Choosing moments to bound the energy of 1,3,5-trivinylbenzene in the Hubbard model

The molecule is C₁₂H₁₂, with the SMILES C=Cc1cc(C=C)cc(C=C)c1. Its 12 carbons, numbered in that order, have one π orbital each, and the 12 bonds are 1–2–…–7, 8–9–10–11, 3–12, 5–8 and 9–12. The Hamiltonian is H = −t Σ hᵢⱼ + U Σ nᵢ↑nᵢ↓, where hᵢⱼ = Σσ (c†ᵢσ cⱼσ + h.c.) hops along a bond. Here t = 1 and U = 2, so energies are in units of t.

E₀ is the lowest energy of this finite lattice model with 12 π electrons. Which of 11 families of constraints raise a lower bound on it most cheaply?

Bounds are rounded outwards (lower ones down, upper ones up). Unless stated otherwise, gaps and percentages come from the printed numbers.

The Hückel levels are ±2.288, ±1.618 (twice), ±0.874 and ±0.618 (twice), so 12 free electrons close a shell below a gap of 1.236, at a total of −15.27. With the interaction, the best determinant found, which breaks spin symmetry with |n↑ − n↓| up to 0.33, gives E₀ ≤ −9.2793, and a Lanczos vector of spin 0 over 853,776 determinants gives E₀ ≤ −10.2445. Their difference, 0.9652, serves as the correlation energy.

A ground state makes the matrix ⟨A†B⟩ positive semidefinite for A, B in any list of operators, and has ⟨A†(Σnᵢ − 12)⟩ = 0, so the least ⟨H⟩ under these conditions is a lower bound. The first list has 1, cᵢσ, nᵢ, nᵢ↑nᵢ↓, cᵢ↑cᵢ↓, the spins Sᵢ and their adjoints. Averaging over spin rotations, particle–hole conjugation and the six permutations of the atoms that preserve H leaves 76 unknown moments, and the bound is −15.2689, which up to rounding is no better than dropping the interaction. No state has the optimal moments found. They make atom 2 empty, single and double with probabilities p₀ = 0.000, p₁ = 1.000 and p₂ = 0.000, for which Cauchy–Schwarz limits √(⟨h₁₂⟩² + ⟨h₂₃⟩²) to √(8p₁)(√p₀ + √p₂) = 0.00, yet they have √(1.825² + 0.807²) = 2.00.

At atom 3 the equations of motion are
  [c₃↑, H] = −c₂↑ − c₄↑ − c₁₂↑ + 2n₃↓c₃↑,
  [n₃↓c₃↑, H] = 2n₃↓c₃↑ − (n₃↓c₂↑ − S⁻₃c₂↓ + c†₂↓c₃↑c₃↓) − (n₃↓c₄↑ − S⁻₃c₄↓ + c†₄↓c₃↑c₃↓) − (n₃↓c₁₂↑ − S⁻₃c₁₂↓ + c†₁₂↓c₃↑c₃↓).
They suggest some of these 11 candidates, each taken together with adjoints, spin-rotated images and i ↔ j:
- Hubbard operators: nᵢ↓cᵢ↑ on the 12 atoms
- bond hops: c†ᵢσ cⱼσ′ on the 12 bonds
- bond pairs: cᵢσ cⱼσ′ on the 12 bonds
- spin-dressed electrons: Sᶻᵢcⱼ↑ + S⁻ᵢcⱼ↓ on the 12 bonds
- pair-dressed holes: c†ⱼ↓cᵢ↑cᵢ↓ on the 12 bonds
- electron triples: cᵢ↑cᵢ↓cⱼ↑ on the 12 bonds
- assisted hops: Σσ (nᵢ,−σ − ½)c†ᵢσ cⱼσ on the 12 bonds
- distant spin dressings: Sᶻᵢcₖ↑ + S⁻ᵢcₖ↓ on the 15 pairs i, k two bonds apart
- distant hops: c†ᵢσ cₖσ′ on the 15 pairs i, k two bonds apart
- two-site density matrices: ρ ⪰ 0 on the 12 bonds
- four-site density matrices: ρ ⪰ 0 on the 21 connected sets of four

Each round tries every candidate left. The table gives the share of the remaining gap that it closes, and in brackets the moments that it adds. Of those that close at least 2% and a third of the round's largest share, the best per added moment is kept. A row ends when its family is kept. We stop after six rounds. Figures for sets whose bounds aren't printed use unrounded values.

candidate | round 1 | round 2 | round 3 | round 4 | round 5 | round 6
Hubbard operators | 92% (20) | 86% (17)
bond hops | 85% (74) | 76% (74) | 7% (74) | 13% (70) | 6% (64) | 9% (38)
bond pairs | 48% (28) | 26% (28) | 0% (28) | 0% (24) | 0% (24) | 6% (14)
spin-dressed electrons | 0% (46) | 47% (43) | 59% (65)
pair-dressed holes | 56% (41) | 25% (41) | 13% (63) | 16% (103) | 7% (141) | 26% (88)
electron triples | 0% (30) | 7% (27) | 0% (27) | 0% (27) | 0% (27) | 1% (11)
assisted hops | 48% (143) | 29% (140) | 0% (140) | 0% (140) | 0% (140) | <0.1% (70)
distant spin dressings | 0% (59) | 15% (59) | 31% (85) | 44% (135)
distant hops | 0% (134) | 9% (134) | 0% (128) | 3% (118) | 0% (106) | 0% (80)
two-site density matrices | 41% (3)
four-site density matrices | 90% (1444) | 84% (1441) | 50% (1432) | 35% (1398) | 29% (1351)

round | added | moments | largest block | seconds for the kept set | E₀ ≥ | gap/correlation energy
1 | two-site density matrices | 79 | 9 | 0.1 | −13.1973 | 306%
2 | Hubbard operators | 96 | 16 | 0.2 | −10.6524 | 42%
3 | spin-dressed electrons | 161 | 30 | 0.2 | −10.4134 | 17%
4 | distant spin dressings | 296 | 46 | 0.5 | −10.3399 | 9.9%
5 | four-site density matrices | 1647 | 46 | 12 | −10.3124 | 7.0%
6 | pair-dressed holes | 1735 | 60 | 13 | −10.2948 | 5.2%

The spin-dressed electrons work together with the two-site density matrices: they raise the bound by under 0.001 in round 1, but by 1.382 in round 2. Once the Hubbard operators are in, the gain from four-site density matrices falls from 2.473 to 0.205. Leaving one family out of the final set multiplies its gap by 1.00 (two-site density matrices), 2.2 (Hubbard operators), 1.82 (spin-dressed electrons), 1.69 (distant spin dressings), 1.76 (four-site density matrices) and 1.35 (pair-dressed holes).

Here are some uncertified moments of the optima found, beside the symmetry-averaged trial state's. Some spin correlations are left out.

moment | round 1 | round 2 | round 6 | trial state
⟨n₁↑n₁↓⟩ | 0.112 | 0.120 | 0.142 | 0.144
⟨n₂↑n₂↓⟩ | 0.112 | 0.151 | 0.162 | 0.163
⟨n₃↑n₃↓⟩ | 0.045 | 0.166 | 0.189 | 0.194
⟨n₄↑n₄↓⟩ | 0.045 | 0.136 | 0.172 | 0.179
⟨h₁₂⟩ | 1.670 | 1.591 | 1.651 | 1.665
⟨h₂₃⟩ | 1.074 | 0.855 | 0.769 | 0.751
⟨h₃₄⟩ | 1.142 | 1.126 | 1.169 | 1.179
⟨S₁·S₂⟩ | – | – | −0.456 | −0.460
⟨S₂·S₃⟩ | – | – | −0.092 | −0.082
⟨S₃·S₄⟩ | – | – | −0.211 | −0.205

The mean occupations per one-electron orbital, each rounded on its own, are:

level | round 1 | round 2 | round 6 | trial state
−2.288 | 1.997 | 1.977 | 1.963 | 1.964
−1.618 | 1.982 | 1.955 | 1.947 | 1.946
−0.874 | 1.997 | 1.868 | 1.902 | 1.900
−0.618 | 1.982 | 1.777 | 1.875 | 1.893
0.618 | 0.018 | 0.223 | 0.124 | 0.106
0.874 | 0.003 | 0.132 | 0.098 | 0.100
1.618 | 0.018 | 0.045 | 0.053 | 0.053
2.288 | 0.003 | 0.023 | 0.037 | 0.036

With the multipliers checked in interval arithmetic, the families kept give −10.2948 ≤ E₀ ≤ −10.2445. For other values of U, here is the bracket with the first list and Hubbard operators, and the share of it that one more family closes.

U | 1 | 4 | 8 | 16
E₀ ≤ | −12.515 | −7.012 | −3.973 | −2.064
E₀ ≥ | −12.638 | −7.962 | −5.107 | −2.855
bond hops | 0% | 3% | 3% | 2%
bond pairs | 0% | 0% | 0% | 0%
spin-dressed electrons | 59% | 55% | 56% | 59%
pair-dressed holes | 13% | 8% | 5% | 2%
electron triples | 0% | 0% | 0% | 0%
assisted hops | 0% | 0% | 0% | 0%
distant spin dressings | 32% | 26% | 20% | 11%
distant hops | 0% | 0% | 0% | 0%
two-site density matrices | 0% | 0% | 0% | 0%
four-site density matrices | 40% | 63% | 81% | 91%